Weighted clusters for the spin-1/2 Heisenberg model on the Union Jack lattice, J = (1, 0.5)

Spins 1/2 sit on the infinite Union Jack lattice (the dual of the tiling 4.8²). Its 2D cell has two sites (A, B), and A(1,0) is A shifted by (1,0) cells. Each cell's six bonds form two symmetry classes:
class 1, J₁ = 1: A–A(1,0), A–A(0,1) (making a connected net)
class 2, J₂ = 0.5: A–B, A–B(1,0), A–B(0,−1), A–B(1,−1) (making a connected net)
H = Σ J Sᵢ·Sⱼ counts each bond once, with ħ = 1. Bound the ground-state energy per site, e.

Bounds are rounded outwards (lower ones down, upper ones up), and a tiny safety margin can shift even round values. Unless stated otherwise, gaps and percentages come from the printed numbers.

Let c₁, c₂ be the means of ⟨S·S⟩ over each class. Then e = c₁ + c₂. Adding angular momenta shows 4c₁ + 4c₂ ≥ −2 on a square pyramid (B, A, A(−1,1), A(−1,0), A(0,1)). Multiplying by 0.25 gives e ≥ −0.5000.

Any state bounds e from above. These repeat a unit along the given cell vectors, perhaps with commuting or disjoint gates on top, so that interval arithmetic can evaluate them on the infinite lattice.
optimized unit | repeated by | e ≤
four unentangled spins | (1,1) (1,−1) | −0.2812
four spins with 12 commuting gates exp(−iθSᶻSᶻ), one a bond, in local axes | (1,1) (1,−1) | −0.3564
one 16-site cluster | (2,−2) (1,3) | −0.3402
one 16-site cluster joined by two 4-site gates | (2,2) (2,−2) | −0.3630

For Anderson's cluster bound, spread one cell's total couplings, 2 for c₁ and 2 for c₂, over the matching terms in a cluster, to make an operator W. Averaged over its symmetry copies, ⟨W⟩ = 2e in the ground state, so e ≥ λ/2 for its lowest eigenvalue λ. The weights can be tuned, and other terms added with weights that cancel over equivalent places, since neither changes that average. These are six of 50 clusters tried with tuned weights, each the best trade-off of bound and simplicity in its size range, except V, picked as a weaker contrast:
I, B with its four neighbours: B, A, A(−1,0), A(0,1), A(−1,1)
II, a class-2 bond with six of its eight neighbours: A, B, A(−1,0), A(0,1), B(1,0), B(0,−1), A(1,0), A(0,−1)
III, a class-2 bond with its eight neighbours and one further site: A, B, A(−1,1), B(1,−1), A(1,−1), A(−1,0), A(0,1), A(1,0), A(0,−1), B(1,0), B(0,−1)
IV, A with its eight neighbours and four further sites: A, B, B(1,0), B(0,−1), B(1,−1), A(1,0), A(−1,0), A(0,1), A(0,−1), A(1,1), A(1,−1), A(−1,1), A(−1,−1)
V, B with its four neighbours and eight further sites: B, A, A(−1,0), A(0,1), A(−1,1), B(1,0), B(−1,0), B(0,1), B(0,−1), B(1,1), B(1,−1), B(−1,1), B(−1,−1)
VI, a class-1 bond with its twelve neighbours and two further sites: A, A(1,0), B(1,0), B(1,−1), A(−1,0), A(2,0), A(0,1), A(0,−1), A(1,1), A(1,−1), B(1,1), B(1,−2), B, B(0,−1), B(2,0), B(2,−1)

The table has certified lower bounds on e, with the number of free weights in brackets. The gap is from a row's best bound to the best trial state's energy, relative to that energy's magnitude, 0.3630.
cluster | sites | bonds by class | equal weights | tuned weights | added pair terms | added four-site terms | gap | seconds
I | 5 | 4+4 | −0.5001 | none free | none free | none free | 38% | <0.1
II | 8 | 4+9 | −0.5914 | −0.4273 (5) | −0.4263 (9) | −0.4246 (63) | 17% | 0.4
III | 11 | 8+14 | −0.4947 | −0.4197 (5) | −0.4183 (10) | −0.4106 (83) | 13% | 15
IV | 13 | 12+16 | −0.4485 | −0.4166 (3) | −0.4120 (6) | −0.4059 (53) | 12% | 14
V | 13 | 4+16 | −0.5357 | −0.5001 (2) | −0.5001 (6) | −0.5001 (53) | 38% | 2
VI | 16 | 9+24 | −0.4814 | −0.4115 (8) | −0.4074 (24) | not run | 12% | 40
On IV, tuned weights close 37% of the gap from −0.4485, added pair terms 5.4% and added four-site terms 7.1%. The 11 sites of III beat the 13 of V by 0.0895.

Number the sites of VI from 1 to 16. Each row's terms share its weight evenly.
for | terms | equal weight | mean in a ground state of that W | tuned weight
c₁ | 1–2 | 2/9 | −0.300 | 0.49
c₁ | 1–5, 2–6 | 4/9 | −0.364 | 0.45
c₁ | 1–7, 1–8, 2–9, 2–10 | 8/9 | −0.351 | 0.98
c₁ | 7–9, 8–10 | 4/9 | −0.420 | 0.08
c₂ | 1–3, 1–4, 2–3, 2–4 | 1/3 | −0.031 | 0.8
c₂ | 1–13, 1–14, 2–15, 2–16 | 1/3 | 0.188 | 0.55
c₂ | 3–7, 3–9, 4–8, 4–10 | 1/3 | −0.055 | 0.2
c₂ | 5–13, 5–14, 6–15, 6–16 | 1/3 | −0.400 | 0.15
c₂ | 7–11, 8–12, 9–11, 10–12 | 1/3 | −0.072 | 0.09
c₂ | 7–13, 8–14, 9–15, 10–16 | 1/3 | −0.337 | 0.21
Equal weights let c₂ be −0.400 on 5–13 but 0.188 on the equivalent 1–13. Tuning gives these two terms the weights 0.038 and 0.14, and both means become −0.090 in a mixture of the tuned W's lowest states. For total Sᶻ = 1, 2, 3, 4, 5, W's lowest levels are −0.8229, −0.8229, −0.8229, −0.8146, −0.7673, and no other sector goes below the least of them. With these rounded weights, interval Cholesky factorization proves W ≥ −0.8230, so e ≥ −0.4115.

That optimum still tells apart operators that the lattice makes equivalent. Added terms equalize the sets (a), (b) and (c) in turn, each the best of up to four tried, using nine of the 16 further free weights.
set | added terms | mean just before its turn | weight
(a) | S·S on 1–11, 1–12, 2–11, 2–12 | −0.040 | −0.02
(a) | S·S on 1–15, 1–16, 2–13, 2–14 | −0.022 | 0.07
(a) | S·S on 3–5, 3–6, 4–5, 4–6 | −0.051 | 0.02
(a) | S·S on 3–8, 3–10, 4–7, 4–9 | −0.051 | −0.03
(a) | S·S on 7–14, 8–13, 9–16, 10–15 | −0.045 | 0.04
(a) | S·S on 7–15, 8–16, 9–13, 10–14 | −0.098 | −0.08
(b) | S·S on 3–4 | 0.233 | 0
(b) | S·S on 3–11, 4–12 | 0.223 | −0.02
(b) | S·S on 3–13, 3–15, 4–14, 4–16 | 0.237 | −0.01
(b) | S·S on 13–14, 15–16 | 0.241 | 0.03
(c) | S·S on 1–9, 1–10, 2–7, 2–8 | 0.226 | −0.24
(c) | S·S on 5–7, 5–8, 6–9, 6–10 | 0.240 | 0.24
The ten earlier weights are now 0.51, 0.48, 0.98, 0.03, 0.74, 0.66, 0.17, 0.14, 0.11, 0.18. With this rounding, W ≥ −0.8176, so e ≥ −0.4088, a gain of 0.0027. With unrounded weights, the three steps bring 54%, 5% and 41% of the gain. The table's −0.4074 comes from a separate certificate, with all 24 free weights tuned to seven decimals.

The best lower bound is the table's entry for IV with added four-site terms, whose certificate isn't printed. So −0.4059 ≤ e ≤ −0.3630, which is 0.0818 to 0.1247 below the unentangled state's −0.2812. Diagonalizing 20 sites with periods (3,−1) (1,3) gives an uncertified −0.3914.
uncertified mean | optimum of cluster IV | best trial state | difference × coefficient in e
c₁ | −0.3149 | −0.2889 | 0.0260
c₂ | −0.0910 | −0.0741 | 0.0169
The last column adds up to 0.0429, which is cluster IV's gap.

Retuning cluster IV, without added terms, at other values of J₂ gives these bounds, beside its uncertified means:
J₂ | e ≥ | c₁ | c₂
−0.1 | −0.3742 | −0.37 | 0.01
0.1 | −0.3742 | −0.37 | −0.01
0.3 | −0.3870 | −0.36 | −0.05
0.7 | −0.4717 | −0.24 | −0.16
0.9 | −0.5512 | −0.16 | −0.22
1.3 | −0.7560 | 0.01 | −0.29
Used as a trial state at another J₂, the original ground state has energy e + (2c₂)(J₂ − 0.5), which can't be below that row's bound. Since e ≤ −0.3630, J₂ = 0.9 gives c₂ ≥ (−0.5512 + 0.3630)/0.8 ≥ −0.236 and J₂ = −0.1 gives c₂ ≤ (−0.3742 + 0.3630)/(−1.2) ≤ 0.010.